Quantum Max Cut on a heptagonal trapezohedron

On 16 qubits, hᵢⱼ = (1 − SWAPᵢⱼ)/2 projects on a singlet. Bound the top eigenvalue λ of Σ hᵢⱼ over the 28 edges 1–2, 1–14, 1–15, 2–3, 2–16, 3–4, 3–15, 4–5, 4–16, 5–6, 5–15, 6–7, 6–16, 7–8, 7–15, 8–9, 8–16, 9–10, 9–15, 10–11, 10–16, 11–12, 11–15, 12–13, 12–16, 13–14, 13–15, 14–16.

Bounds are rounded outwards (lower ones down, upper ones up). Percentages come from the printed bounds, and the share of λ that the cut achieves is rounded down.

Any state's score bounds λ from below. A maximum cut, {1,3,5,7,9,11,13,16} | {2,4,6,8,10,12,14,15}, takes every edge, and scores 28/2 as a product state. Singlets on the matching 1–14, 2–16, 3–15, 4–5, 6–7, 8–9, 10–11, 12–13 leave 1/4 on the other edges, and score 8 + 20/4 = 13.

From above, a star of d edges has Σh ≤ (d+1)/2, so the positive parts of 2⟨h⟩ − 1 form a fractional matching. Its dual, yᵢ + yⱼ ≥ 1 with y = 1 on {2,4,6,8,10,12,14,15} (0 elsewhere), gives λ ≤ (28 + 8)/2 = 18.

Squares of Hermitian operators are nonnegative, and expand by h² = h and {hᵢⱼ, hᵢₖ} = (hᵢⱼ + hᵢₖ − hⱼₖ)/2. Images are under the 28 symmetries generated by (2 14)(3 13)(4 12)(5 11)(6 10)(7 9) and (1 2 3 4 5 6 7 8 9 10 11 12 13 14)(15 16).
  (9 − 5(h₁,₂ + h₁,₁₄) − 3h₁,₁₅)² = 81 − 45(h₁,₂ + h₁,₁₄) − 30h₁,₁₅ − 12.5h₂,₁₄ − 7.5(h₂,₁₅ + h₁₄,₁₅), weight 1, 14 images
  (4 − (h₁,₁₅ + h₃,₁₅ + h₅,₁₅ + h₇,₁₅ + h₉,₁₅ + h₁₁,₁₅ + h₁₃,₁₅))² ≤ 16 − 4(h₁,₁₅ + h₃,₁₅ + h₅,₁₅ + h₇,₁₅ + h₉,₁₅ + h₁₁,₁₅ + h₁₃,₁₅) (non-edges dropped), weight 15, 2 images
The weighted sum is ≥ 0, with constant 14×81 + 2×15×16 = 1614. Dropping non-edges, each coefficient of −h should reach 90:
  14 edges like 1–2: 2×45 = 90
  14 edges like 1–15: 30 + 15×4 = 90
So λ ≤ 1614/90 < 17.9334.

Diagonalization certifies 16.9933 ≤ λ ≤ 16.9934. Measured from the lower end, the stars are 5.9% off and these squares 5.5%. At level k of a hierarchy, a semidefinite program finds the best sum of squares of degree-k polynomials in Paulis or swaps:
  Pauli level 1 (10 moments): λ ≤ 28.0001, 65% off
  swap level 1 (250 moments, 0.2 s): λ ≤ 17.1701, 1.0% off
  Pauli level 2 (250 moments, 0.5 s): λ ≤ 17.0937, 0.59% off

Uncertified ⟨h⟩ at swap level 1 (in brackets, the top eigenstate), for one edge of each symmetry class: 0.68 (0.67) on 1–2, 0.54 (0.54) on 1–15.

Total spin 8 scores 0. For each lower total spin S, the top eigenvalue, and its bound from swap level 1 with ⟨hS²⟩ = S(S+1)⟨h⟩ imposed:
  S = 7, irrep [15,1], dimension 16 − 1 = 15: x/2 ≈ 4.414, where x² − 12x + 28 = 0; bound 4.415
  S = 6, irrep [14,2], dimension 120 − 16 = 104: 8.467; bound 8.552
  S = 5, irrep [13,3], dimension 560 − 120 = 440: 10.706; bound 10.981
  S = 4, irrep [12,4], dimension 1820 − 560 = 1260: 12.671; bound 13.116
  S = 3, irrep [11,5], dimension 4368 − 1820 = 2548: 14.338; bound 14.813
  S = 2, irrep [10,6], dimension 8008 − 4368 = 3640: 15.649; bound 16.011
  S = 1, irrep [9,7], dimension 11440 − 8008 = 3432: 16.545; bound 16.793
  S = 0, irrep [8,8], dimension 12870 − 11440 = 1430: 16.993; bound 17.170
Only S = 0 has a bound reaching λ.

By the printed squares alone, the cut achieves 14/17.9334 ≥ 78.0% of λ.